A random-field ferromagnet on the honeycomb lattice, repeating every 24 sites

The infinite honeycomb lattice consists of the integer points (x, y) with x − y not divisible by 3, with metric R² = x² + xy + y². Spins σ = ±1 have H = −Σ J σσ′ − Σ η σ, with bonds on the pairs at R² = 1. The couplings have periods (4,4) and (−3,6). A cell's sites are a (1,0), b (0,1), c (2,1), d (0,2), e (1,2), f (3,2), g (−1,3), h (1,3), i (2,3), j (4,3), k (−1,4), l (0,4), m (2,4), n (3,4), o (−2,5), p (0,5), q (1,5), r (3,5), s (−1,6), t (1,6), u (2,6), v (0,7), w (2,7), x (1,8). Two letters name a bond, which may cross into the next cell. Unless listed, J = 1 and η = 0.

Sample 1: η = −1 on g, l; η = 1 on a, s, u; η = −2 on f, t; η = 2 on b, m, n; η = −3 on c, p; η = 3 on i.
Sample 2: η = −1 on i, v; η = 1 on f, h; η = −2 on l; η = 2 on s; η = −3 on j; η = 3 on r.
Sample 3: η = 1 on b, p, v, x; η = −2 on q, t; η = 2 on d, j, s; η = −3 on k; η = 3 on c, h.
Sample 4: η = −1 on k, q; η = 1 on a, n, u; η = −2 on b, g, i, j, m, o, p, v, w; η = 2 on c, d, t; η = −3 on r.

Bound each sample's ground-state energy per cell, E₀, over all configurations of the infinite lattice.

Per cell, E = −S + 2W, where S is the sum of the strengths |J| and |η|, and W is that sum over the broken (positive) terms. A path of bonds between opposite fields, written [a…b], must break a bond or an end's field. If such paths are weighted so that those through each term add to at most its strength, their total weight is at most W. Those tried here repeat no letter and have at most 6 terms.

Sample 1 has S = 60. Its shortest candidates have 3 terms ([cs], [fi], [ps], [tu]), and the best weights give W ≥ 3. Breaking fi, tu, s in every cell (a single letter is a field) would pay for these, but gives [asc] no break. Allowing up to 4, 5 terms (13, 41 candidates) gives 7, 10.
The certificate puts weight 1 on [cs], [fi], [gwu], [mqp], [aokl], [bdec], [basp], [fxjn], [ihlp], [nrut]. So E₀ ≥ −60 + 2·10 = −40.
Setting σ = +1 only on a, b, i, m, n, r, s breaks ao, bd, cs, fi, hi, jn, mq, ps, ru, u, so W = 10 and E₀ = −40. The shortest paths proved 30% of W. A ground state can break terms with spare strength only at zero density, and here these are br, cv, dg, eh, fv, gk, im, jo, mn, qt, tv, wx, c, i, m, t.

Sample 2 has S = 50. Its shortest candidates have 3 terms ([fi], [fv], [hi], [hl]), and the best weights give W ≥ 2. Breaking f, h in every cell would pay for these, but gives [jnr] no break. Allowing up to 4, 5, 6 terms (8, 14, 27 candidates) gives 5, 6, 7.
The certificate puts weight 1 on [fi], [hl], [jnr], [lps], [scv], [jxwur], [joabr]. So E₀ ≥ −50 + 2·7 = −36.
Setting σ = +1 on the whole cell breaks i, j, l, v, so W = 7 and E₀ = −36. The shortest paths proved 29% of W. Strength is spare on as, bd, ce, de, dg, eh, fv, fx, gk, gw, hi, im, kl, ko, mn, mq, pq, qt, tu, tv.

Sample 3 has S = 59. Its shortest candidates have 3 terms ([pq], [tv]), and the best weights give W ≥ 2. Breaking pq, tv in every cell would pay for these, but gives [dgk] no break. Allowing up to 4, 5 terms (10, 26 candidates) gives 5, 7.
The certificate puts weight 1 on [pq], [tv], [dgk], [hlk], [jok], [brut], [jnmq]. So E₀ ≥ −59 + 2·7 = −45.
Setting σ = +1 on the whole cell breaks k, q, t, so W = 7 and E₀ = −45. The shortest paths proved 29% of W.

Sample 4 has S = 68. Its shortest candidates have 3 terms ([ab], [ao], [bd], [cv], [dg], [jn], [mn], [nr], [qt], [ru], [tv], [uw]), and the best weights give W ≥ 8. Breaking bd, cv, dg, qt, tv, a, n, u in every cell would pay for these, but gives [csp] no break. Allowing up to 4 terms (32 candidates) gives 9.
The certificate puts weight 1 on [ab], [bd], [cv], [dg], [jn], [qt], [tv], [uw], [csp]. So E₀ ≥ −68 + 2·9 = −50.
Setting σ = −1 on the whole cell breaks a, c, d, n, t, u, so W = 9 and E₀ = −50. The shortest paths proved 89% of W.

All this took 0.1 s, with the cell's paths already listed.